Free energy of the Ising antiferromagnet on the kagome lattice

The infinite kagome lattice has sites A, B and C in each cell (x,y). The bonds are A–B, A–B(−1,0), A–C, A–C(0,−1), B–C, B–C(1,−1) and their translates, where a bare letter means cell 0. Each site has a spin + or −, and δᵢⱼ is 1 for equal spins and 0 otherwise. The Boltzmann weight has a factor (1/2)^δᵢⱼ for each bond. Up to a shift of the energy's zero, that is H = −ΣJσᵢσⱼ with βJ = −0.347. Z sums these weights on a box of N sites with free boundaries. Bound p = lim (ln Z)/N, which is −βf per site.

Bounds are rounded outwards (lower ones down, upper ones up). Gaps and percentages come from the printed numbers.

The best product state found is uniform. By Gibbs–Bogoliubov, p is at least any state's entropy plus its mean log weight, here ln 2 + ln(1/2), so p ≥ −0.0001.

Order the sites by y, then x, then letter, and write the weight as a product of one factor W per site, which depends on that site and on a few earlier ones, its shield. Summing over the last site turns its W into a number R(shield), and so on backwards, so each site multiplies Z by between min R and max R. Moving a positive factor from some sites in one W to their translates in another leaves p unchanged, and can make R more even. Each site is numbered 0, and its shield 1, 2, … is the first k of its list.
A: B(−1,0), C(0,−1), C(1,−1), C(−1,0), C(2,−1), C(−2,0), C(3,−1), C(−3,0), C(4,−1), C(−4,0), C(5,−1)
B: A, C(1,−1), C(2,−1), C(−1,0), C(3,−1), C(−2,0), C(4,−1), C(−3,0), C(5,−1), C(−4,0), C(6,−1)
C: B, A, C(−1,0), C(2,−1), C(−2,0), C(1,−1), C(3,−1), C(−3,0), C(4,−1), C(−4,0), C(5,−1)
Shield states are listed up to reversing all spins.

With nothing moved, only the sites that interact with site 0 matter.
A: W = (1/2)^(δ₀₁ + δ₀₂), so R(++) = 1/4 + 1 = 5/4, R(+−) = 2×1/2 = 1.
B: W = (1/2)^(δ₀₁ + δ₀₂), so R(++) = 1/4 + 1 = 5/4, R(+−) = 2×1/2 = 1.
C: W = (1/2)^(δ₀₁ + δ₀₂), so R(++) = 1/4 + 1 = 5/4, R(+−) = 2×1/2 = 1.
Hence 1 × 1 × 1 ≤ e^(3p) ≤ 5/4 × 5/4 × 5/4, and 0.000 ≤ p ≤ 0.224.

At k = 2, move factors from 1,2 of A to 0,2 of B and 1,2 of C to 0,1 of B.
A: W = (1/2)^(δ₀₁ + δ₀₂) · (4/5)^δ₁₂, and R = 1/5 + 4/5 = 1 always.
B: W = (1/2)^(δ₀₁ + δ₀₂) · (5/4)^(δ₀₁ + δ₀₂), so R(++) = 25/64 + 1 = 89/64, R(+−) = 2×5/8 = 5/4.
C: W = (1/2)^(δ₀₁ + δ₀₂) · (4/5)^δ₁₂, and R = 1/5 + 4/5 = 1 always.
Hence 1 × 5/4 × 1 ≤ e^(3p) ≤ 1 × 89/64 × 1, and 0.074 ≤ p ≤ 0.110.

At k = 3, move factors from 1,2 of A to 0,2 of B; 1,3 of A to 0,3 of B; 2,3 of A to 3,0 of C; 1,2 of B to 0,3 of A; 2,3 of B to 3,0 of C and 1,2 of C to 0,1 of B.
A: W = (1/2)^(δ₀₁ + δ₀₂) · (4/5)^δ₁₂ · (32/31)^(δ₁₃ + δ₂₃) · (10/9)^δ₀₃, so R(+++) = 0.2368 + 0.8524 = 1.0892, R(++−) = 0.2000 + 0.8889 = 1.0889, R(+−+) = R(+−−) = 0.5735 + 0.5161 = 1.0896.
B: W = (1/2)^(δ₀₁ + δ₀₂) · (5/4)^δ₀₂ · (31/32)^δ₀₃ · (9/10)^δ₁₂ · (139/140)^δ₂₃ · (34/27)^δ₀₁, so R(+++) = 0.3406 + 0.8936 = 1.2342, R(++−) = 0.354167 + 0.871875 ≈ 1.2260, R(+−+) = 0.6100 + 0.6250 = 1.2350, R(+−−) = 0.62513 + 0.60114 ≈ 1.2263.
C: W = (1/2)^(δ₀₁ + δ₀₂) · (31/32)^δ₀₃ · (140/139)^δ₀₃ · (27/34)^δ₁₂, so R(+++) = 0.19371 + 0.79412 = 0.98783, R(++−) = 0.19853 + 0.77484 = 0.97337, R(+−+) = R(+−−) = 0.48786 + 0.50000 = 0.98786.
Hence, rounding outwards, 1.0888 × 1.2260 × 0.97336 ≤ e^(3p) ≤ 1.0897 × 1.2350 × 0.98786, and 0.0872 ≤ p ≤ 0.0950.

At k = 4, move factors from 1,2 of A to 0,2 of B; 1,3 of A to 0,3 of B; 2,3 of A to 3,0 of C; 1,2 of B to 0,3 of A; 2,3 of B to 3,0 of C; 1,2 of C to 0,1 of B and 1,3 of C to 0,4 of B.
A: W = (1/2)^(δ₀₁ + δ₀₂) · (4/5)^δ₁₂ · (32/31)^(δ₁₃ + δ₂₃) · (59/53)^δ₀₃, so R(++++) = R(+++−) = 0.23724 + 0.85245 ≈ 1.0897, R(++−+) = R(++−−) = 0.2000 + 0.8906 = 1.0906, and otherwise R = 1.0907.
B: W = (1/2)^(δ₀₁ + δ₀₂) · (5/4)^(δ₀₁ + δ₀₂) · (31/32)^δ₀₃ · (53/59)^δ₁₂ · (114/115)^δ₂₃ · (138/137)^δ₀₄, so R(++++) = 1.2299, R(+++−) = 1.2340, R(++−+) = 0.3535 + 0.8702 = 1.2237, R(++−−) = 1.2275, R(+−++) = 1.2349, R(+−+−) = 0.60547 + 0.62956 ≈ 1.2350, R(+−−+) = 1.2243, R(+−−−) = 1.2242.
C: W = (1/2)^(δ₀₁ + δ₀₂) · (31/32)^δ₀₃ · (115/114)^δ₀₃ · (4/5)^δ₁₂ · (137/138)^δ₁₃, so R(++++) = R(+++−) = 0.194033 + 0.794203 ≈ 0.98824, R(++−+) = R(++−−) = 0.20000 + 0.78180 = 0.98180, R(+−++) = R(+−+−) = 0.48508 + 0.49638 = 0.98146, R(+−−+) = R(+−−−) = 0.50000 + 0.48862 = 0.98862.
Hence, rounding outwards, 1.0896 × 1.2236 × 0.98145 ≤ e^(3p) ≤ 1.0907 × 1.2351 × 0.98863, and 0.0896 ≤ p ≤ 0.0956.

Next, arbitrary moved factors are optimized for each side separately, the lower one by a local search. The upper bound is then the Markov entropy decomposition, which replaces the entropy per site by that of a site given its shield. Gaps are relative to Δ = p, the gain over uniformly random states, which is 0.0927 at the midpoint of the best bounds.
k | shield states | p ≥ | p ≤ | gap/Δ | time
2 | 6 | 0.074 | 0.110 | 39% | 0.08 s
3 | 12 | 0.0906 | 0.0943 | 4.0% | 0.09 s
4 | 24 | 0.0912 | 0.0939 | 2.9% | 0.1 s
5 | 48 | 0.09227 | 0.09297 | 0.76% | 0.1 s
7 | 192 | 0.092653 | 0.092694 | 0.044% | 0.1 s
9 | 768 | 0.0926721 | 0.0926751 | 0.0032% | 0.5 s
11 | 3,072 | 0.09267347 | 0.09267369 | 0.00024% | 11 s

Adding C(1,−1) for A, C(2,−1) for B and C(−1,0) for C at k = 3 divides the gap by 9.7, while adding C(−1,0) for A, C(−1,0) for B and C(2,−1) for C at k = 4 removes 27% of it. The Bethe approximation, 0.1178, lies 27% of Δ above the best upper bound. At k = 7, the upper bound is 0.224 with nothing moved, no better with one-site factors, 0.092707 with pairs, no better with triples and 0.092694 with four-site factors, as with all factors.

The local distribution that attains the k = 11 upper bound has, uncertified, ⟨δᵢⱼ⟩ = 0.384, against 0.500 in the product state. With the weight (1/2)^(δᵢⱼ) changed to w^(δᵢⱼ), w = 250/501 gives p ≤ 0.09113765 and w = 501/1000 gives p ≤ 0.09421049. As p is convex in ln w, with slope 2⟨δᵢⱼ⟩, chords to p ≥ 0.09267347 prove 0.38433 ≤ ⟨δᵢⱼ⟩ ≤ 0.38464, averaged over bonds. For the entropy s = p − 2⟨δᵢⱼ⟩ ln(1/2) that means 0.62546 ≤ s ≤ 0.62590, out of ln 2 = 0.693.